Ising model on the checkerboard lattice, with J₁, J₂, J₄, W₁, W₂ and h

The infinite checkerboard lattice consists of the integer points (x, y) with x + y odd, with metric R² = x² + y². Only symmetries that also keep the grid of points with x and y both even count. Each site has a spin σ = ±1, and H = Σ J σᵢσⱼ + Σ W σᵢσⱼσₖ − Σ h σᵢ, counting each pair once, with couplings labelled by symmetry class. W₁ acts on every image of the right triangle (−1,0), (1,0), (0,1) (2 per site). W₂ acts on every image of the right triangle (1,0), (0,1), (2,1) (2 per site).

class | R² | example | pairs per site
1 | 2 | (1,0) to (0,1) | 2
2 | 4 | (−1,0) to (1,0) | 1
4 | 10 | (3,0) to (0,1) | 4

Bound the ground-state energy per site, E₀, for (J₁, J₂, J₄, W₁, W₂, h) = (5, 3, 2, 1, −1, 37), (10, 1, −1, −1, 1, 38), (3, 1, −1, 1, 1, 8), (−8, 7, 4, −1, −1, 14) and (4, −1, −1, −1, −1, 1).

With spatial averages M = ⟨σ⟩, C = ⟨σᵢσⱼ⟩ and T = ⟨σᵢσⱼσₖ⟩, the energy per site is E = 2J₁C₁ + J₂C₂ + 4J₄C₄ + 2W₁T₁ + 2W₂T₂ − hM. An inequality that holds in every state of a small cluster can be averaged over all the cluster's symmetry images. That makes it a linear constraint on these moments in any configuration, periodic or not. Below, a, b, c, … are the values on a cluster's sites, in order, and brackets give the classes of their pairs. Each step adds a constraint that the last optimum violates, and minimizes E again. The steps were picked from a wider search, with the final certificate known.

For (5, 3, 2, 1, −1, 37), E = −37M + 10C₁ + 3C₂ + 8C₄ + 2T₁ − 2T₂. Term by term, E ≥ −62 at the moments (M, C₁, C₂, C₄, T₁, T₂) = (1, −1, −1, −1, −1, 1).
On the pair a (1,0), b (0,1) [in class 1], L₁ = ⟨(1−a)(1−b)⟩ = 1 − 2M + C₁ ≥ 0. It was −2 at the last optimum; now linear programming gives E ≥ −42 at (1, 1, −1, −1, −1, 1).
On (3,0), (0,1) [in class 4], L₂ = ⟨(1−a)(1−b)⟩ = 1 − 2M + C₄ ≥ 0. It was −2; now E ≥ −26 at (1, 1, −1, 1, −1, 1).
On (−1,0), (1,0) [in class 2], L₃ = ⟨(1−a)(1−b)⟩ = 1 − 2M + C₂ ≥ 0. It was −2; now E ≥ −25 at (0, −1, −1, −1, −1, 1).
On the triangle a (0,−1), b (3,0), c (0,1) [ac in class 2; ab, bc in 4], ⟨(a+b+c)²⟩ = 3 + 2C₂ + 4C₄ ≥ 1, as the sum is odd, so L₄ = 1 + C₂ + 2C₄ ≥ 0. It was −2; now E ≥ −70/3 at (1/3, −1/3, −1/3, −1/3, −1, 1).
On (1,0), (0,1), (2,1), add these lines, whose means follow the arrows:
  −(b + c) → −2M
  ab + ac → 2C₁
  −2abc → −2T₂
Over 2³ states the least sum is −2, so L₅ = 1 − M + C₁ − T₂ ≥ 0. It was −2/3; now E ≥ −22 at (1/3, −1/3, −1/3, −1/3, −1, 1/3).
On a (0,−1), b (1,0), c (3,0), d (0,1) [ab, bd in 1; ad, bc in 2; ac, cd in 4], ⟨(a+b+c+d−1)²⟩ = 5 − 8M + 4C₁ + 4C₂ + 4C₄ ≥ 1, so L₆ = 1 − 2M + C₁ + C₂ + C₄ ≥ 0. It was −2/3; now E ≥ −43/2 at (1/2, 0, 0, 0, −1, 1/2).
On (−1,0), (1,0), (0,1) [ab in class 2; abc in T₁], ⟨(1−a)(1+b)(1−c) + (1+a)(1−b)(1−c)⟩ = 2 − 2M − 2C₂ + 2T₁, so L₇ = 1 − M − C₂ + T₁ ≥ 0. It was −1/2; now E ≥ −41/2 at (1/2, 0, 0, 0, −1/2, 1/2).
The certificate is E + 41/2 = (23/4)L₁ + (23/4)L₂ + (11/4)L₃ + 2L₅ + (9/4)L₆ + 2L₇, in which no term is negative. From above, a search of periodic cells suggests σ = −1 only where y ≡ 1 mod 4 (4-site cell). Per cell 4 of 8, 2 of 4 and 8 of 16 pairs are antiparallel, which matches the optimum, so E₀ = −41/2.
Relative to the ordering energy (a uniformly random configuration’s energy minus this one’s), 41/2, the gap went 202%, 105%, 27%, 22%, 14%, 7.3%, 4.9%, 0, and dropping one constraint reopens it to 56% (L₁), 56% (L₂), 27% (L₃), 4.9% (L₅), 7.3% (L₆) or 4.9% (L₇). As C₄ = −(1/2)L₁ + (1/2)L₂ − (1/2)L₃ + (1/2)L₆, any configuration within ε of E₀ has −(2/11)ε ≤ C₄ ≤ (2/9)ε.

For (10, 1, −1, −1, 1, 38), E = −38M + 20C₁ + C₂ − 4C₄ − 2T₁ + 2T₂. With L₁ to L₇, E ≥ −29 at (0, −1, −1, 1, 1, −1).
On the sites of L₄, (a−b+c)² ≥ 1 gives L₈ = 1 + C₂ − 2C₄ ≥ 0. It was −2; now E ≥ −27 at (0, −1, 1, 1, 1, −1).
On (1,0), (3,0), (0,1) [ac in 1; ab in 2; bc in 4], (a−b+c)² ≥ 1 gives L₉ = 1 + C₁ − C₂ − C₄ ≥ 0. It was −2; now E ≥ −77/3 at (0, −1, −1/3, 1/3, 1, −1).
On (−1,0), (1,0), (0,1) [ac, bc in 1; ab in 2], (a+b+c)² ≥ 1 gives L₁₀ = 1 + 2C₁ + C₂ ≥ 0. It was −4/3; now E ≥ −51/2 at (1/4, −1/2, 0, 1/2, 1, −1).
On (−1,0), (1,0), (0,1) [ac, bc in 1; ab in 2; abc in T₁], L₁₁ = ⟨(1−a)(1−b)(1−c)⟩ = 1 − 3M + 2C₁ + C₂ − T₁ ≥ 0. It was −7/4; now E ≥ −25 at (1, 1, 1, 1, 1, −1).
On the sites of L₅, add:
  −(b + c) → −2M
  −(ab + ac) → −2C₁
  2abc → 2T₂
Over 2³ states the least sum is −2, so L₁₂ = 1 − M − C₁ + T₂ ≥ 0. It was −2; now E ≥ −67/3 at (1/3, −1/3, 1/9, 5/9, −5/9, −1).
On the sites of L₆, ⟨(a+b−c+d−1)²⟩ = 5 − 4M + 4C₁ − 4C₄ ≥ 1, so L₁₃ = 1 − M + C₁ − C₄ ≥ 0. It was −2/9; now E ≥ −65/3 at (1/3, −1/3, 1/3, 1/3, −1/3, −1).
On the square a (1,0), b (0,1), c (2,1), d (1,2), add:
  ab + ac + bd + cd → 4C₁
  2(abc + abd + acd + bcd) → 8T₂
Over 2⁴ states the least sum is −4, so L₁₄ = 1 + C₁ + 2T₂ ≥ 0. It was −4/3; now E ≥ −43/2 at (1/2, 0, 1/2, 1/2, 0, −1/2).
The certificate is E + 43/2 = (109/16)L₇ + L₉ + (141/16)L₁₁ + (7/4)L₁₂ + 3L₁₃ + (1/8)L₁₄. Take σ = −1 only at (0,−1), (3,0), (0,1), (1,4), with periods (4,4), (4,−4) (16-site 2√2×2√2 cell). Per cell 16 of 32, 4 of 16 and 16 of 64 pairs are antiparallel, which matches the optimum, so E₀ = −43/2.
Relative to the ordering energy, 43/2, the gap went 35%, 26%, 19%, 19%, 16%, 3.9%, 0.78%, 0, and dropping one constraint reopens it to 2.3% (L₉), 12% (L₁₁), 16% (L₁₂), 2.3% (L₁₃) or 0.78% (L₁₄). Dropping just L₇ costs nothing. For general couplings the multipliers are (4J₁ − 3J₂ + 20J₄ + 20W₁ − 2W₂ + 3h)/16 on L₇, −J₂ − 2W₁ on L₉, (4J₁ − 3J₂ + 20J₄ − 12W₁ − 2W₂ + 3h)/16 on L₁₁, (2W₂ + h − 4J₁ − J₂ − 4J₄ − 4W₁)/4 on L₁₂, J₂ − 4J₄ + 2W₁ on L₁₃ and (4J₁ + J₂ + 4J₄ + 4W₁ + 6W₂ − h)/8 on L₁₄. Varying h alone, the proof holds for 31 ≤ h ≤ 39. Below 31 the structure is beaten by σ = −1 only where y ≡ 0 mod 3 (6-site cell), with moments (1/3, −1/3, 1/3, 1/3, −1/3, −1/3). Above 39 it is beaten by σ = +1 everywhere, with moments (1, 1, 1, 1, 1, 1).

For (3, 1, −1, 1, 1, 8), E = −8M + 6C₁ + C₂ − 4C₄ + 2T₁ + 2T₂. With L₁ to L₁₄, E ≥ −9 at (1/3, −1/3, −1/3, 1/3, −1, −1/3).
On the square a (0,−1), b (−1,0), c (1,0), d (0,1) [ab, ac, bd, cd in 1; ad, bc in 2], ⟨(a+b+c+d−1)²⟩ = 5 − 8M + 8C₁ + 4C₂ ≥ 1, so L₁₅ = 1 − 2M + 2C₁ + C₂ ≥ 0. It was −2/3; now E ≥ −8 at (1/2, 0, 0, 1/2, −1/2, −1/2).
The certificate is E + 8 = L₁ + 2L₇ + (3/2)L₈ + L₁₃ + L₁₄ + (3/2)L₁₅. Take σ = −1 only where 3x + y ≡ 1 mod 8 (8-site cell). Per cell 8 of 16, 4 of 8 and 8 of 32 pairs are antiparallel, which matches the optimum, so E₀ = −8.
Relative to the ordering energy, 8, the gap went 13%, 0, and dropping one constraint reopens it to 13% (L₇), 8.3% (L₈), 2.5% (L₁₃), 13% (L₁₄) or 13% (L₁₅). Dropping just L₁ costs nothing. The simpler choice of σ = −1 only where y ≡ 0 mod 3 (6-site cell) has moments (1/3, −1/3, 1/3, 1/3, −1/3, −1/3), so the certificate's nonzero term is L₈ = 2/3, and it lies (3/2)·(2/3) = 1 above the lower bound.

For (−8, 7, 4, −1, −1, 14), E = −14M − 16C₁ + 7C₂ + 16C₄ − 2T₁ − 2T₂. With L₁ to L₁₅, E ≥ −97/3 at (1/3, 1, −1/3, −1/3, 1, 1).
On the sites of L₁₀, (a+b−c)² ≥ 1 gives L₁₆ = 1 − 2C₁ + C₂ ≥ 0. It was −4/3; now E ≥ −29 at (0, 1, 1, −1, 1, 1).
On the sites of L₉, (b+c−a)² ≥ 1 gives L₁₇ = 1 − C₁ − C₂ + C₄ ≥ 0. It was −2; now E ≥ −47/2 at (1/4, 1/2, 0, −1/2, 1, 1).
On the sites of L₁₁, L₁₈ = ⟨(1+a)(1+b)(1−c)⟩ = 1 + M − 2C₁ + C₂ − T₁ ≥ 0. It was −3/4; now E ≥ −22 at (1/4, 1/2, 0, −1/2, 1/4, 1).
On the sites of L₅, add:
  b + c → 2M
  −(ab + ac) → −2C₁
  −2abc → −2T₂
Over 2³ states the least sum is −2, so L₁₉ = 1 + M − C₁ − T₂ ≥ 0. It was −1/4; now E ≥ −43/2 at (1/4, 1/2, 0, −1/2, 1/4, 3/4).
On the sites of L₆, ⟨(a−b+c+d−1)²⟩ = 5 − 4M − 4C₁ + 4C₄ ≥ 1, so L₂₀ = 1 − M − C₁ + C₄ ≥ 0. It was −1/4; now E ≥ −61/3 at (1/3, 1/3, −1/3, −1/3, 1/3, 1).
On the parallelogram a (−1,0), b (1,0), c (0,1), d (2,1), add:
  ad → C₄
  −abc → −T₁
  −bcd → −T₂
Over 2⁴ states the least sum is −1, so L₂₁ = 1 + C₄ − T₁ − T₂ ≥ 0. It was −2/3; now E ≥ −19 at (1/3, 1/3, −1/3, −1/3, 1/3, 1/3).
The certificate is E + 19 = 4L₂ + 2L₄ + 5L₁₆ + 6L₂₀ + 2L₂₁. Take σ = −1 only where x − y ≡ 0 mod 3 (6-site cell). Per cell 4 of 12, 4 of 6 and 16 of 24 pairs are antiparallel, which matches the optimum, so E₀ = −19.
Relative to the ordering energy, 19, the gap went 70%, 53%, 24%, 16%, 13%, 7.0%, 0, and dropping one constraint reopens it to 8.4% (L₄), 5.7% (L₁₆), 7.9% (L₂₀) or 7.0% (L₂₁). Dropping just L₂ costs nothing. For general couplings the multipliers are (2J₁ + 2J₂ − 4J₄ − 4W₁ + 2W₂ + 2h)/3 on L₂, (2J₁ + 2J₂ + 8J₄ + 2W₁ + 2W₂ − h)/6 on L₄, (4J₂ + 10W₁ + h − 2J₁ − 8J₄ − 14W₂)/6 on L₁₆, 2W₂ − 2W₁ on L₁₈, (8J₄ + 2W₁ + 2W₂ − 4J₁ − 4J₂ − h)/3 on L₂₀ and −2W₂ on L₂₁. Varying W₁ alone, the proof holds for −4 ≤ W₁ ≤ −1.

For (4, −1, −1, −1, −1, 1), E = −M + 8C₁ − C₂ − 4C₄ − 2T₁ − 2T₂. With L₁ to L₂₁, E ≥ −35/4 at (−1/4, −1/2, 0, 1/2, 3/4, 3/4).
On the square a (0,−1), b (−1,0), c (1,0), d (0,1), add:
  −(a + b + c + d) → −4M
  2(ab + ac + bd + cd) → 8C₁
  2(ad + bc) → 4C₂
  −3(abc + abd + acd + bcd) → −12T₁
Over 2⁴ states the least sum is −4, so L₂₂ = 1 − M + 2C₁ + C₂ − 3T₁ ≥ 0. It was −2; now E ≥ −47/6 at (−1/2, −1/2, 0, 1/2, 1/6, 1).
On a (−1,0), b (1,0), c (0,1), d (2,1), e (1,2), add:
  −e → −M
  ac + bc + bd → 3C₁
  −ad → −C₄
  −(bce + bde + cde) → −3T₂
Over 2⁵ states the least sum is −2, so L₂₃ = 2 − M + 3C₁ − C₄ − 3T₂ ≥ 0. It was −5/2; now E ≥ −19/3 at (−1, −1/2, 0, 1/2, 1/3, 1/3).
On the sites of L₁₁, L₂₄ = ⟨(1+a)(1+b)(1+c)⟩ = 1 + 3M + 2C₁ + C₂ + T₁ ≥ 0. It was −8/3; now E ≥ −6 at (0, −1/2, 0, 1/2, 0, 0).
The certificate is E + 6 = (1/4)L₈ + (17/6)L₉ + (3/8)L₁₅ + (77/96)L₂₂ + (2/3)L₂₃ + (13/32)L₂₄. Take σ = −1 only where 3x + y ≡ 1, 3 mod 8 (8-site cell). Per cell 12 of 16, 4 of 8 and 8 of 32 pairs are antiparallel, which matches the optimum, so E₀ = −6.
Relative to the ordering energy, 6, the gap went 46%, 31%, 5.6%, 0, and dropping one constraint reopens it to 58% (L₉), 31% (L₂₂), 17% (L₂₃) or 5.6% (L₂₄). Dropping just L₈ or L₁₅ costs nothing. As T₂ = (1/3)L₉ + (1/4)L₁₅ + (1/48)L₂₂ − (1/3)L₂₃ + (1/16)L₂₄, any configuration within ε of E₀ has −(1/2)ε ≤ T₂ ≤ (2/3)ε.

The searches whose results were kept took 0.9 s.